Two fermions and an impurity in a one-dimensional trap

Two identical fermions A of mass 6 and an atom B of mass 1 move on a continuous line, each in a harmonic trap with ħ = ω = 1. Pairs repel by gδ(x − x′), with g(AB) = 5. E is the lowest level of even parity of the internal motion, without the centre of mass's ½.

Bounds are rounded outwards (lower ones down, upper ones up). Gaps come from the printed numbers.

In mass-scaled coordinates this is a plane oscillator, where a pair of reduced mass μ makes a δ line of strength γ = g√μ: 5√(6/7) = 4.6291 for AB. Each ordering fills a wedge of angle φ, with cos²φ = 3 × (6/7)/6² = 1/14 (74.50°) for AAB and cos²φ = (6/7) × (6/7)/1² = 36/49 (31.00°) for ABA. Free levels are 3, 5, 5, 7, 7, 7, 9, 9, …, and hard cores on all three pairs give 1 + 180°/74.50° in AAB, so 3 ≤ E ≤ 3.417.

In the free state with (1, 1) quanta along and across AA, √π V = 2 × 4.6291 × 39/196 ≈ 1.842, so first order estimates 3 + 1.842/√π = 4.039, beyond even the hard-core value.

Weinstein weakens each line by letting it act on only n Hermite modes. With G their free resolvent, each negative eigenvalue of 1/γ + G(ε) is a level lifted above ε. Take ε = 3.15 and the mode exp(−x²/2), which leaves 2.65 for the motion across. On one line G = Γ(−1.075)/2Γ(−0.575) = −1.7944. Between lines √π G = Σⱼ C(2j, j) 4⁻ʲ cos²ʲφ/(2j + 1 − ε):
AB and the other AB: −1/2.15 − (18/49)/0.15 + (486/2401)/1.85 + 0.124/3.85 + 0.0797/5.85 + …, so the whole series gives G = −1.5478.
On the normalized difference of the AB modes, 1/γ + G = 0.2160 − 1.7944 + 1.5478 ≈ −0.031. Of one free level under 3.15, none can stay, so E ≥ 3.15. At 3.2, 0.096 lifts zero of one, too few.

Rayleigh–Ritz with polynomials in each wedge's polar coordinates gives upper bounds. Gaps are relative to the shift from 3, about 0.302.
n | trial functions | lower | upper | gap | time
1 | hard cores | 3.15 | 3.42 | 89% | 40 ms
2 | 10 | 3.299 | 3.321 | 7.3% | 50 ms
4 | 36 | 3.30185 | 3.30201 | 0.053% | 60 ms
8 | 78 | 3.301957 | 3.301968 | 0.0036% | 0.099 s
16 | 170 | 3.30196576 | 3.30196673 | 0.00032% | 0.22 s
So 3.30196576 ≤ E ≤ 3.30196673.

The same methods enclose the other low levels of this symmetry.
level | free | bounds (lower at n = 8) | all cores hard
second | 5 | [5.284677, 5.284719] | 3 + 180°/74.50° ≈ 5.416 in AAB
third | 5 | [5.658307, 5.658308] | 1 + 360°/74.50° ≈ 5.832 in AAB
fourth | 7 | [7.27121, 7.27133] | 5 + 180°/74.50° ≈ 7.416 in AAB
fifth | 7 | [7.638059, 7.638062] | 3 + 360°/74.50° ≈ 7.832 in AAB
sixth | 7 | [8.003534, 8.003600] | 1 + 540°/74.50° ≈ 8.248 in AAB

Scaling all couplings:
g(AB) | lower at n = 16 | upper
0.5 | 3.0842646 | 3.0842647
2.5 | 3.2357383 | 3.2357387
10 | 3.3504266 | 3.3504289
50 | 3.4012085 | 3.4012132